3-state Potts model on the diamond lattice, with J₁, J₂, J₃, J₅ and J₆

The infinite diamond lattice has sites (0,0,0), (1,1,1), repeated with periods (2,2,0), (2,0,2) and (0,2,2), with metric R² = x² + y² + z². Each site has one of 3 colours s, and H = Σ J δ(sᵢ, sⱼ), counting each pair once, with couplings labelled by symmetry class.

class | R² | example | pairs per site
1 | 3 | (0,0,0) to (1,1,1) | 2
2 | 8 | (0,0,0) to (2,2,0) | 6
3 | 11 | (0,0,0) to (−3,1,1) | 6
5 | 19 | (0,0,0) to (3,3,1) | 6
6 | 24 | (0,0,0) to (4,2,2) | 12

Bound the ground-state energy per site, E₀, for (J₁, J₂, J₃, J₅, J₆) = (−12, 4, 4, 1, −1), (−4, 1, 1, −4, −3) and (20, 14, 19, 15, 3).

With spatial averages P = ⟨δ(sᵢ, sⱼ)⟩, the energy per site is E = 2J₁P₁ + 6J₂P₂ + 6J₃P₃ + 6J₅P₅ + 12J₆P₆. An inequality that holds in every state of a small cluster can be averaged over all the cluster's symmetry images. That makes it a linear constraint on these moments in any configuration, periodic or not. Below, a, b, c, … are the values on a cluster's sites, in order, and brackets give the classes of their pairs. Each step adds a constraint that the last optimum violates, and minimizes E again. The steps were picked from a wider search, with the final certificate known.

For (−12, 4, 4, 1, −1), E = −24P₁ + 24P₂ + 24P₃ + 6P₅ − 12P₆. Term by term, E ≥ −36 at the moments (P₁, P₂, P₃, P₅, P₆) = (1, 0, 0, 0, 1).
On the triangle a (0,0,0), b (2,2,0), c (1,1,1) [ac, bc in class 1; ab in 2], weights 1, 1, −1 give ⟨Σ N²⟩ = 3 − 4P₁ + 2P₂ ≥ 1, or L₁ = 1 − 2P₁ + P₂ ≥ 0. Here N is the total weight of the sites of one colour, and 3 integers with a given sum have the least Σ N² when as equal as possible. It was −1 at the last optimum; now linear programming gives E ≥ −24 at (1/2, 0, 0, 0, 1).
On the triangle a (0,0,0), b (2,2,0), c (4,−2,2) [ab in 2; ac, bc in 6], weights 1, 1, −1 give ⟨Σ N²⟩ = 3 + 2P₂ − 4P₆ ≥ 1, or L₂ = 1 + P₂ − 2P₆ ≥ 0. It was −1; now E ≥ −18 at (1/2, 0, 0, 0, 1/2).
On the tetrahedron a (2,−2,0), b (4,0,0), c (1,1,1), d (0,2,2) [cd in 1; ab in 2; ac, bc in 3; ad, bd in 6], weights 1, 1, 1, −1 give ⟨Σ N²⟩ = 4 − 2P₁ + 2P₂ + 4P₃ − 4P₆ ≥ 1+1, or L₃ = 1 − P₁ + P₂ + 2P₃ − 2P₆ ≥ 0. It was −1/2; now E ≥ −15 at (1/2, 0, 0, 0, 1/4).
On the tetrahedron a (0,0,0), b (2,2,0), c (3,−1,1), d (1,−1,3) [ab, cd in 2; ac, ad, bc in 3; bd in 5], unit weights give ⟨Σ N²⟩ = 4 + 4P₂ + 6P₃ + 2P₅ ≥ 4+1+1, or L₄ = −1 + 2P₂ + 3P₃ + P₅ ≥ 0. It was −1; now E ≥ −120/11 at (6/11, 1/11, 3/11, 0, 6/11).
On the tetrahedron a (3,−3,−1), b (0,0,0), c (1,1,1), d (2,0,2) [bc, cd in 1; bd in 2; ab, ad in 5; ac in 6], weights 1, 1, −1, 1 give ⟨Σ N²⟩ = 4 − 4P₁ + 2P₂ + 4P₅ − 2P₆ ≥ 1+1, or L₅ = 1 − 2P₁ + P₂ + 2P₅ − P₆ ≥ 0. It was −6/11; now E ≥ −21/2 at (1/2, 0, 1/4, 1/4, 1/2).
On the tetrahedron a (0,0,0), b (2,2,0), c (1,1,1), d (2,0,2) [ac, bc, cd in 1; ab, ad, bd in 2], weights 1, 1, −1, 1 give ⟨Σ N²⟩ = 4 − 6P₁ + 6P₂ ≥ 1+1, or L₆ = 1 − 3P₁ + 3P₂ ≥ 0. It was −1/2; now E ≥ −72/7 at (2/3, 1/3, 1/21, 4/21, 8/21).
On the tetrahedron a (0,0,0), b (2,2,0), c (3,−1,1), d (1,1,1) [ad, bd in 1; ab, cd in 2; ac, bc in 3], weights 1, 1, 1, −1 give ⟨Σ N²⟩ = 4 − 4P₁ + 4P₃ ≥ 1+1, or L₇ = 1 − 2P₁ + 2P₃ ≥ 0. It was −5/21; now E ≥ −39/4 at (43/72, 19/72, 7/72, 13/72, 31/72).
On a (1,−1,−1), b (−1,1,−1), c (0,0,0), d (2,2,0), e (−1,−1,1), f (2,0,2), g (0,2,2) [ac, bc, ce in 1; ab, ae, be, cd, cf, cg, df, dg, fg in 2; ad, af, bd, bg, ef, eg in 3; ag, bf, de in 5], weights 1, 1, −1, 1, 1, 1, 1 give ⟨Σ N²⟩ = 7 − 6P₁ + 6P₂ + 12P₃ + 6P₅ ≥ 4+4+1, or L₈ = −1 − 3P₁ + 3P₂ + 6P₃ + 3P₅ ≥ 0. It was −7/8; now E ≥ −8 at (2/3, 1/3, 1/6, 1/3, 1/2).
The certificate is E + 8 = 6L₃ + 4L₆ + 2L₈, in which no term is negative. From above, a search of periodic cells suggests colour 1 where x − z ≡ 0 mod 3; colour 2 for 2; otherwise colour 3 (6-site cell). Per cell 6 of 12, 6 of 36, 6 of 36, 12 of 36 and 36 of 72 pairs are alike, and the moments are (1/2, 1/6, 1/6, 1/3, 1/2), so E₀ = −8.
Relative to the ordering energy (a uniformly random configuration’s energy minus this one’s), 6 + 8 = 14, the gap went 200%, 114%, 71%, 50%, 21%, 18%, 16%, 13%, 0, and dropping one constraint reopens it to 21% (L₃), 14% (L₆) or 13% (L₈). The simpler choice of colour 1 where y ≡ 0 mod 4; colour 2 for 2; otherwise colour 3 (4-site cell) has moments (0, 2/3, 0, 0, 2/3), so the certificate's nonzero terms are L₃ = 1/3, L₆ = 3 and L₈ = 1, and it lies 6·(1/3) + 4·3 + 2·1 = 16 above the lower bound.

For (−4, 1, 1, −4, −3), E = −8P₁ + 6P₂ + 6P₃ − 24P₅ − 36P₆. With L₁ to L₈, E ≥ −59 at (1, 1, 1/2, 1, 1).
On (0,0,0), (1,1,1), (4,2,2) [ab in 1; bc in 3; ac in 6], weights −1, 1, 1 give ⟨Σ N²⟩ = 3 − 2P₁ + 2P₃ − 2P₆ ≥ 1, or L₉ = 1 − P₁ + P₃ − P₆ ≥ 0. It was −1/2; now E ≥ −56 at (1, 1, 1, 1, 1).
The certificate is E + 56 = L₁ + 5L₂ + 6L₉ + 24(1 − P₅) + 20(1 − P₆). Take colour 1 everywhere. Per cell 4 of 4, 12 of 12, 12 of 12, 12 of 12 and 24 of 24 pairs are alike, which matches the optimum, so E₀ = −56.
Relative to the ordering energy, −56/3 + 56 = 112/3, the gap went 8.0%, 0, and dropping one constraint reopens it to 8.9% (L₂) or 8.0% (L₉). Dropping just L₁ costs nothing. For general couplings the multipliers are −J₁ − 3J₃ on L₁, J₁ + 6J₂ + 3J₃ on L₂, 6J₃ on L₉, −6J₅ on (1 − P₅) and −2J₁ − 12J₂ − 12J₃ − 12J₆ on (1 − P₆). Varying J₆ alone, the proof holds for J₆ ≤ −4/3.

For (20, 14, 19, 15, 3), E = 40P₁ + 84P₂ + 114P₃ + 90P₅ + 36P₆. With L₁ to L₉, E ≥ 38 at (0, 0, 1/3, 0, 0).
On a (−1,1,−1), b (0,0,0), c (−2,2,0), d (1,1,1), e (−1,3,1), f (−2,0,2), g (0,2,2), k (−3,−1,3) [ab, ac, bd, ce, dg, eg, fk in 1; ad, ae, bc, bf, bg, cf, cg, de, fg in 2; af, ag, be, cd, df, ef in 3; bk, ck, gk in 5; ak, dk, ek in 6], unit weights give ⟨Σ N²⟩ = 8 + 14P₁ + 18P₂ + 12P₃ + 6P₅ + 6P₆ ≥ 9+9+4, or L₁₀ = −7 + 7P₁ + 9P₂ + 6P₃ + 3P₅ + 3P₆ ≥ 0. It was −5; now E ≥ 59 at (1/4, 7/12, 0, 0, 0).
On a (1,−1,−1), b (4,0,0), c (2,2,0), d (0,−2,2), e (3,1,3), with [ab] for δ(a, b), add these lines, whose means follow the arrows:
  [bc] → P₂
  2([ab] + [ac] + [ad] + [be] + [ce]) → 10P₃
  2[de] → 2P₅
  2[ae] + [bd] + [cd] → 4P₆
Over 3⁵ states the least sum is 3, so L₁₁ = −3 + P₂ + 10P₃ + 2P₅ + 4P₆ ≥ 0. It was −29/12; now E ≥ 5610/83 at (16/83, 35/83, 13/249, 0, 128/249).
On the octahedron a (3,1,−1), b (1,3,−1), c (0,0,0), d (3,3,1), e (2,0,2), f (0,2,2), add:
  [ab] + [ad] + [bd] + [ce] + [cf] + [ef] → 6P₂
  2([ac] + [ae] + [bc] + [bf] + [de] + [df]) → 12P₃
  2([af] + [be] + [cd]) → 6P₅
Over 3⁶ states the least sum is 4, so L₁₂ = −2 + 3P₂ + 6P₃ + 3P₅ ≥ 0. It was −35/83; now E ≥ 275/4 at (1/3, 35/108, 37/216, 0, 13/54).
On a (−1,1,−1), b (1,3,−1), c (0,0,0), d (2,2,0), e (−1,−1,1), f (3,3,1), g (2,0,2), k (0,2,2), l (1,−1,3), m (3,1,3), add:
  [ac] + [bd] + [ce] + [df] + [gl] + [gm] → 6P₁
  2([cd] + [cg] + [ck] + [dg] + [dk] + [gk]) → 12P₂
  [ad] + [ak] + [bc] + [bk] + [cl] + [dm] + [eg] + [ek] + [fg] + [fk] + [kl] + [km] → 12P₃
  [ag] + [bg] + [cf] + [cm] + [de] + [dl] → 6P₅
  [af] + [al] + [be] + [bm] + [em] + [fl] → 6P₆
Over 3¹⁰ states the least sum is 10, so L₁₃ = −5 + 3P₁ + 6P₂ + 6P₃ + 3P₅ + 3P₆ ≥ 0. It was −11/36; now E ≥ 352/5 at (3/20, 7/15, 1/10, 0, 23/60).
On a (3,−1,−3), b (0,−2,−2), c (2,0,−2), d (4,2,−2), e (1,−1,−1), f (3,1,−1), g (0,0,0), k (2,2,0), l (−1,−1,1), m (1,1,1), o (3,3,1), p (0,2,2), add:
  2([ce] + [cf] + [eg] + [fk] + [gm] + [km]) → 12P₁
  [ae] + [af] + [bc] + [bg] + [cd] + [cg] + [ck] + [dk] + [ef] + [el] + [em] + [fm] + [fo] + [gk] + [gp] + [kp] + [lm] + [mo] → 18P₂
  2([ab] + [ad] + [bl] + [cm] + [do] + [ek] + [fg] + [lp] + [op]) → 18P₃
  3([ag] + [ak] + [bf] + [bm] + [cl] + [co] + [de] + [dm] + [ep] + [fp] + [go] + [kl]) → 36P₅
  2([am] + [bk] + [cp] + [dg] + [eo] + [fl]) → 12P₆
Over 3¹² states the least sum is 18, so L₁₄ = −3 + 2P₁ + 3P₂ + 3P₃ + 6P₅ + 2P₆ ≥ 0. It was −7/30; now E ≥ 3473/48 at (11/64, 7/16, 13/144, 7/144, 25/64).
The certificate is E − 3473/48 = (41/16)L₁₀ + (25/16)L₁₁ + (63/8)L₁₂ + (85/48)L₁₃ + (67/8)L₁₄. Take colour 1 at (0,0,0), (3,1,3); colour 2 at (2,2,0), (2,0,2), (0,2,2); otherwise colour 3, with periods (4,0,0), (0,4,0), (0,0,4) (8-site cell). Per cell 1 of 16, 24 of 48, 3 of 48, 3 of 48 and 48 of 96 pairs are alike, and the moments are (1/16, 1/2, 1/16, 1/16, 1/2), so 3473/48 ≤ E₀ ≤ 301/4. The gap, (25/16)·(1/4) + (63/8)·(1/16) + (85/48)·(1/4) + (67/8)·(3/16) = 139/48, comes from L₁₁ = 1/4, L₁₂ = 1/16, L₁₃ = 1/4 and L₁₄ = 3/16. The search did not close it.
Relative to the ordering energy, 364/3 − 301/4 = 553/12, the gap went 81%, 35%, 17%, 14%, 11%, 6.3%, and dropping one constraint widens it to 8.7% (L₁₀), 9.2% (L₁₁), 14% (L₁₂), 7.3% (L₁₃) or 11% (L₁₄). The simpler choice of colour 1 where y ≡ 0 mod 4; colour 2 for 2; otherwise colour 3 (4-site cell) has moments (0, 2/3, 0, 0, 2/3), so the certificate's nonzero terms are L₁₀ = 1, L₁₁ = 1/3, L₁₃ = 1 and L₁₄ = 1/3, and it lies (41/16)·1 + (25/16)·(1/3) + (85/48)·1 + (67/8)·(1/3) = 367/48 above the lower bound.

The searches whose results were kept took 1 s.